Rotating before bounding: the Majorana–Hubbard model on a tree of six sites

The γᵢ are Hermitian, with γᵢγⱼ + γⱼγᵢ = 2δᵢⱼ, and act on 8 states, of both fermion parities. A string is a Hermitian product such as iγ₁γ₂, and squares to 1. Enclose the lowest eigenvalue E₀ of
  (a) H = iγ₁γ₂ − 2iγ₂γ₃ + 3iγ₃γ₄ − 2iγ₃γ₅ + iγ₅γ₆ + 3γ₁γ₂γ₃γ₄ + 3γ₁γ₂γ₃γ₅ + 3γ₂γ₃γ₅γ₆ + 3γ₃γ₄γ₅γ₆
  (b) H = −iγ₁γ₂ − iγ₂γ₃ − iγ₃γ₄ − iγ₃γ₅ − iγ₅γ₆ + γ₁γ₂γ₃γ₅ + γ₂γ₃γ₅γ₆ + γ₃γ₄γ₅γ₆

Bounds, including intermediate ones, are rounded outwards (lower ones down, upper ones up). Percentages come from the rounded numbers as printed.

(a) A sum Σ aP of mutually anticommuting strings squares to Σ a², so it is at least −√(Σ a²). Splitting the terms into such groups,
  −2iγ₂γ₃ + 3γ₃γ₄γ₅γ₆ ≥ −√(4 + 9) = −√13
  3iγ₃γ₄ + 3γ₁γ₂γ₃γ₅ + 3γ₂γ₃γ₅γ₆ ≥ −√(9 + 9 + 9) = −3√3
  3γ₁γ₂γ₃γ₄ − 2iγ₃γ₅ ≥ −√(9 + 4) = −√13
  iγ₁γ₂ + iγ₅γ₆ ≥ −2 (term by term)
and E₀ ≥ −2 − 3√3 − 2√13 ≥ −14.4073.

A unitary U = exp(iθG/2) keeps the spectrum but changes this bound, so G and θ can be chosen to improve it. A string P that anticommutes with G becomes U†PU = cP + i·sPG, where c = cos θ and s = sin θ. G = iγ₂γ₄ with c = 0.6, s = 0.8 sends
  iγ₁γ₂ → (3i/5)γ₁γ₂ − (4i/5)γ₁γ₄, −2iγ₂γ₃ → −(6i/5)γ₂γ₃ − (8i/5)γ₃γ₄, 3iγ₃γ₄ → (9i/5)γ₃γ₄ − (12i/5)γ₂γ₃, 3γ₁γ₂γ₃γ₅ → 1.8γ₁γ₂γ₃γ₅ + 2.4γ₁γ₃γ₄γ₅, 3γ₂γ₃γ₅γ₆ → 1.8γ₂γ₃γ₅γ₆ + 2.4γ₃γ₄γ₅γ₆, 3γ₃γ₄γ₅γ₆ → 1.8γ₃γ₄γ₅γ₆ − 2.4γ₂γ₃γ₅γ₆
and gives H′ = (3i/5)γ₁γ₂ − (4i/5)γ₁γ₄ − (18i/5)γ₂γ₃ + (i/5)γ₃γ₄ − 2iγ₃γ₅ + iγ₅γ₆ + 3γ₁γ₂γ₃γ₄ + 1.8γ₁γ₂γ₃γ₅ + 2.4γ₁γ₃γ₄γ₅ − 0.6γ₂γ₃γ₅γ₆ + 4.2γ₃γ₄γ₅γ₆.
G = iγ₂γ₅ with c = 0.96, s = −0.28 sends
  (3i/5)γ₁γ₂ → (72i/125)γ₁γ₂ + (21i/125)γ₁γ₅, −(18i/5)γ₂γ₃ → −(432i/125)γ₂γ₃ + (126i/125)γ₃γ₅, −2iγ₃γ₅ → −(48i/25)γ₃γ₅ − (14i/25)γ₂γ₃, iγ₅γ₆ → (24i/25)γ₅γ₆ − (7i/25)γ₂γ₆, 3γ₁γ₂γ₃γ₄ → 2.88γ₁γ₂γ₃γ₄ + 0.84γ₁γ₃γ₄γ₅, 2.4γ₁γ₃γ₄γ₅ → 2.304γ₁γ₃γ₄γ₅ − 0.672γ₁γ₂γ₃γ₄, 4.2γ₃γ₄γ₅γ₆ → 4.032γ₃γ₄γ₅γ₆ − 1.176γ₂γ₃γ₄γ₆
and gives H″ = (72i/125)γ₁γ₂ + (21i/125)γ₁γ₅ − (4i/5)γ₁γ₄ − (502i/125)γ₂γ₃ − (114i/125)γ₃γ₅ + (i/5)γ₃γ₄ + (24i/25)γ₅γ₆ − (7i/25)γ₂γ₆ + 2.208γ₁γ₂γ₃γ₄ + 3.144γ₁γ₃γ₄γ₅ + 1.8γ₁γ₂γ₃γ₅ − 0.6γ₂γ₃γ₅γ₆ + 4.032γ₃γ₄γ₅γ₆ − 1.176γ₂γ₃γ₄γ₆.

Grouping again,
  (72i/125)γ₁γ₂ − (4i/5)γ₁γ₄ + (21i/125)γ₁γ₅ ≥ −1
  −(502i/125)γ₂γ₃ + 3.144γ₁γ₃γ₄γ₅ + 4.032γ₃γ₄γ₅γ₆ ≥ −6.502
  (i/5)γ₃γ₄ − 0.6γ₂γ₃γ₅γ₆ ≥ −0.633
  2.208γ₁γ₂γ₃γ₄ + 1.8γ₁γ₂γ₃γ₅ − (7i/25)γ₂γ₆ ≥ −2.863
  −(114i/125)γ₃γ₅ − 1.176γ₂γ₃γ₄γ₆ + (24i/25)γ₅γ₆ ≥ −1.771
so E₀ ≥ −12.769.

For an upper bound, use the original H and take the state with iγ₁γ₂ = iγ₃γ₄ = iγ₅γ₆ = −1. Only products of the fixed strings have nonzero means, so ⟨iγ₂γ₃⟩ = ⟨iγ₃γ₅⟩ = ⟨γ₁γ₂γ₃γ₅⟩ = ⟨γ₂γ₃γ₅γ₆⟩ = 0, ⟨γ₁γ₂γ₃γ₄⟩ = ⟨γ₃γ₄γ₅γ₆⟩ = −1. This gives ⟨H⟩ = −1 + 3·(−1) − 1 + 3·(−1) + 3·(−1) = −11.

Hence −12.769 ≤ E₀ ≤ −11, a gap of 16% of the trial energy's depth below the spectrum's mean (at 0). Numerically (uncertified) E₀ ≈ −11.1414, so the lower bound has 92% of the slack.

(b) Grouping the terms,
  −iγ₂γ₃ − iγ₃γ₄ − iγ₃γ₅ ≥ −√(1 + 1 + 1) = −√3
  γ₁γ₂γ₃γ₅ − iγ₅γ₆ ≥ −√(1 + 1) = −√2
  γ₂γ₃γ₅γ₆ + γ₃γ₄γ₅γ₆ ≥ −√(1 + 1) = −√2
  −iγ₁γ₂ ≥ −1
and E₀ ≥ −1 − 2√2 − √3 ≥ −5.5605.

G = iγ₂γ₄ with c = 0.6, s = 0.8 sends
  −iγ₁γ₂ → −(3i/5)γ₁γ₂ + (4i/5)γ₁γ₄, −iγ₂γ₃ → −(3i/5)γ₂γ₃ − (4i/5)γ₃γ₄, −iγ₃γ₄ → −(3i/5)γ₃γ₄ + (4i/5)γ₂γ₃, γ₁γ₂γ₃γ₅ → 0.6γ₁γ₂γ₃γ₅ + 0.8γ₁γ₃γ₄γ₅, γ₂γ₃γ₅γ₆ → 0.6γ₂γ₃γ₅γ₆ + 0.8γ₃γ₄γ₅γ₆, γ₃γ₄γ₅γ₆ → 0.6γ₃γ₄γ₅γ₆ − 0.8γ₂γ₃γ₅γ₆
and gives H′ = −(3i/5)γ₁γ₂ + (4i/5)γ₁γ₄ + (i/5)γ₂γ₃ − (7i/5)γ₃γ₄ − iγ₃γ₅ − iγ₅γ₆ + 0.6γ₁γ₂γ₃γ₅ + 0.8γ₁γ₃γ₄γ₅ − 0.2γ₂γ₃γ₅γ₆ + 1.4γ₃γ₄γ₅γ₆.

Grouping again,
  −(3i/5)γ₁γ₂ − 0.2γ₂γ₃γ₅γ₆ ≥ −0.633
  (i/5)γ₂γ₃ − (7i/5)γ₃γ₄ − iγ₃γ₅ ≥ −1.733
  (4i/5)γ₁γ₄ + 1.4γ₃γ₄γ₅γ₆ ≥ −1.613
  0.6γ₁γ₂γ₃γ₅ + 0.8γ₁γ₃γ₄γ₅ − iγ₅γ₆ ≥ −1.415
so E₀ ≥ −5.394.

For an upper bound, use the original H and start from the state with iγ₁γ₂ = iγ₃γ₅ = 1, iγ₄γ₆ = −1. Apply U in turn for
  G = iγ₄γ₅, c₁ = 21/29, s₁ = −20/29
  G = iγ₂γ₄, c₂ = 15/17, s₂ = 8/17
  G = iγ₂γ₅, c₃ = 40/41, s₃ = 9/41
Only products of the fixed strings have nonzero means in the starting state, so ⟨iγ₁γ₂⟩ = c₂c₃ = 600/697, ⟨iγ₂γ₃⟩ = −s₁s₂c₃ + c₁s₃ = 9613/20213, ⟨iγ₃γ₄⟩ = −s₁c₂ = 300/493, ⟨iγ₃γ₅⟩ = c₁c₃ + s₁s₂s₃ = 12840/20213, ⟨iγ₅γ₆⟩ = −s₁c₃ + c₁s₂s₃ = 15112/20213, ⟨γ₁γ₂γ₃γ₅⟩ = −c₁c₂ = −315/493, ⟨γ₂γ₃γ₅γ₆⟩ = −s₂ = −8/17, ⟨γ₃γ₄γ₅γ₆⟩ = −c₂c₃ = −600/697. This gives ⟨H⟩ = −600/697 − 9613/20213 − 300/493 − 12840/20213 − 15112/20213 − 315/493 − 8/17 − 600/697 = −2612/493 ≤ −5.2981.

Hence −5.394 ≤ E₀ ≤ −5.2981, a gap of 1.8% of the trial energy's depth below the spectrum's mean (at 0). Numerically E₀ ≈ −5.3022, so the lower bound has 96% of the slack.